Building the Kantorovich potential of four electrons on 12 sites of a face-centred cubic lattice

A finite lattice model has four electrons, at most two per site. With coordinates in units of 1/√2, the sites are A (1,0,0), B (0,1,0), C (2,1,0), D (1,2,0), E (0,0,1), F (2,0,1), G (1,1,1), H (1,0,2), J (3,0,2), K (0,1,2), L (1,2,2), M (2,0,3). The screened pair energy 200 exp(−r/5)/r is rounded to w = 164, 107, 82, 67, 57, 50, 45 at squared distances r² = 1, 2, 3, 4, 5, 6, 7. A pair on one site has w = 330. The mean occupations are ρ = A 0.4, B 0.2, C 0.4, D 0.3, E 0.2, F 0.4, G 0.5, H 0.4, J 0.1, K 0.5, L 0.3, M 0.3. A plan is a mixture of configurations (lists of occupied sites) with these means, and V is the least mean repulsion of any plan. No quantum state with these occupations has less.

The pair energies are
    A   B   C   D   E   F   G   H   J   K   L   M
A 330 164 164 107 164 164 164 107  67  82  67  57
B     330 107 164 164  82 164  82  45 107  82  45
C         330 164  82 164 164  82  82  67  82  57
D             330  82  82 164  67  50  82 107  45
E                 330 107 164 164  57 164  82  67
F                     330 164 164 164  82  82 107
G                         330 164  82 164 164  82
H                             330 107 164 107 164
J                                 330  57  67 164
K                                     330 164  82
L                                         330  82
M                                             330

Given any potential u on the sites, call a configuration's repulsion minus its sum of u its net energy. If c is the lowest of the 1221 net energies, averaging gives V ≥ c + Σ u_i ρ_i. Start from the potential of ρ less the one unit of charge nearest the site (its own first), rounded: u = A 340, B 303, C 318, D 276, E 347, F 357, G 459, H 368, J 206, K 316, L 281, M 210. The lowest is BCHL, with c = 542 − 303 − 318 − 368 − 281 = −728, so V ≥ −728 + 1321.4 = 593.4.

If every lowest configuration has at most k electrons in a set S, but ρ(S) > k, raising u on S by δ gains δ(ρ(S) − k), until a fuller configuration ties. Each step scans many sets for an S with a large gain. It lists the configurations that are lowest, then one that ties with them soonest and its present net energy.
1. S = AFHKM has ρ = 2 but gets 1 from BCHL. AGKM has 3 there, at 631 − 340 − 459 − 316 − 210 = −694, so δ = 34/2 = 17. Now u = (357, 303, 318, 276, 347, 374, 459, 385, 206, 333, 281, 227), c = −745, V ≥ 610.4.
2. S = CEFGHK has ρ = 2.4 but gets 2 from AGKM, BCHL. CEGM has 3 there, at 616 − 318 − 347 − 459 − 227 = −735, so δ = 10. Now u = (357, 303, 328, 276, 357, 384, 469, 395, 206, 343, 281, 227), c = −765, V ≥ 614.4.
3. S = CDFGJKL has ρ = 2.5 but gets 2 from AGKM, BCHL, CEGM. ADFK has 3 there, at 599 − 357 − 276 − 384 − 343 = −761, so δ = 4. Now u = (357, 303, 332, 280, 357, 388, 473, 395, 210, 347, 285, 227), c = −773, V ≥ 616.4.
4. S = ACDFGHJLM has ρ = 3.1 but gets at most 3 from ADFK, AGKM, BCHL, CEGM, DEFK. ACHL has 4 there, at 609 − 357 − 332 − 395 − 285 = −760, so δ = 13. Now u = (370, 303, 345, 293, 357, 401, 486, 408, 223, 347, 298, 240), c = −812, V ≥ 617.7.
5. S = CFGKL has ρ = 2.1 but gets 2 from ACHL, ADFK, AGKM, BCHL, CEGM. CEFL has 3 there, at 599 − 345 − 357 − 401 − 298 = −802, so δ = 10. Now u = (370, 303, 355, 293, 357, 411, 496, 408, 223, 357, 308, 240), c = −832, V ≥ 618.7.
6. S = DGH has ρ = 1.2 but gets at most 1 from ACHL, ADFK, AGKM, BCHL, CEFL, CEGM, CGKM. DFHK has 2 there, at 641 − 293 − 411 − 408 − 357 = −828, so δ = 4. Now u = (370, 303, 355, 297, 357, 411, 500, 412, 223, 357, 308, 240), c = −836, V ≥ 619.5.
7. S = DGL has ρ = 1.1 but gets 1 from ACHL, ADFK, AGKM, BCHL, CEGM, CGKM, DFHK. DEFL has 2 there, at 542 − 297 − 357 − 411 − 308 = −831, so δ = 5. Now u = (370, 303, 355, 302, 357, 411, 505, 412, 223, 357, 313, 240), c = −841, V ≥ 620.
8. S = J has ρ = 0.1 but gets none from ACHL, ADFK, AGKM, BCHL, CEGM, CGKM, DEFL, DFHK. AGJK has 1 there, at 616 − 370 − 505 − 223 − 357 = −839, so δ = 2. Now u = (370, 303, 355, 302, 357, 411, 505, 412, 225, 357, 313, 240), c = −841, V ≥ 620.2.
9. S = BFG has ρ = 1.1 but gets at most 1 from ACHL, ADFK, AGJK, AGKM, BCHL, CEGM, CGKM, DEFL, DFHK. BFHL has 2 there, at 599 − 303 − 411 − 412 − 313 = −840, so δ = 1. Now u = (370, 304, 355, 302, 357, 412, 506, 412, 225, 357, 313, 240), c = −842, V ≥ 620.3.
10. S = ACFGH has ρ = 2.1 but gets at most 2 from ADFK, AGJK, AGKM, BCHL, BFHL, CEGM, CGKM, DEFL, DFHK. ACHL has 3 there, at 609 − 370 − 355 − 412 − 313 = −841, so δ = 1. Now u = (371, 304, 356, 302, 357, 413, 507, 413, 225, 357, 313, 240), c = −844, V ≥ 620.4.
11. S = DGL has ρ = 1.1 but gets 1 from ACHL, ADFK, AGJK, AGKM, BCHL, BFHL, CEGM, CGKM, DFHK. DEFL has 2 there, at 542 − 302 − 357 − 413 − 313 = −843, so δ = 1. Now u = (371, 304, 356, 303, 357, 413, 508, 413, 225, 357, 314, 240), c = −845, V ≥ 620.5.

No set is short now, yet the lowest configurations still can't be mixed into ρ. Maximizing over all potentials at once, a linear program, gives u = (382, 315, 367, 300, 357, 424, 521, 424, 220, 357, 300, 235), c = −864 and V ≥ 620.7. Its lowest configurations do yield a plan, which attains that bound:
probability | configuration | repulsion | sum of u
0.2 | CEGM | 82 + 164 + 57 + 164 + 67 + 82 = 616 | 1480
0.1 | ACHL | 164 + 107 + 67 + 82 + 82 + 107 = 609 | 1473
0.1 | ADFK | 107 + 164 + 82 + 82 + 82 + 82 = 599 | 1463
0.1 | AGJK | 164 + 67 + 82 + 82 + 164 + 57 = 616 | 1480
0.1 | AGKM | 164 + 82 + 57 + 164 + 82 + 82 = 631 | 1495
0.1 | BCHL | 107 + 82 + 82 + 82 + 82 + 107 = 542 | 1406
0.1 | BFHL | 82 + 82 + 82 + 164 + 82 + 107 = 599 | 1463
0.1 | DFGK | 82 + 164 + 82 + 164 + 82 + 164 = 738 | 1602
0.1 | DFHK | 82 + 67 + 82 + 164 + 82 + 164 = 641 | 1505
Hence V = 0.2·616 + 0.1·609 + 0.1·599 + 0.1·616 + 0.1·631 + 0.1·542 + 0.1·599 + 0.1·738 + 0.1·641 = 620.7, which is 490.28 below the mean field, ½Σ_ij w_ij ρ_i ρ_j = 1110.98. Relative to that 490.28, the gap was 5.6% initially, 0.88% after step 3, 0.24% after step 6, 0.082% after step 9 and 0.041% after step 11.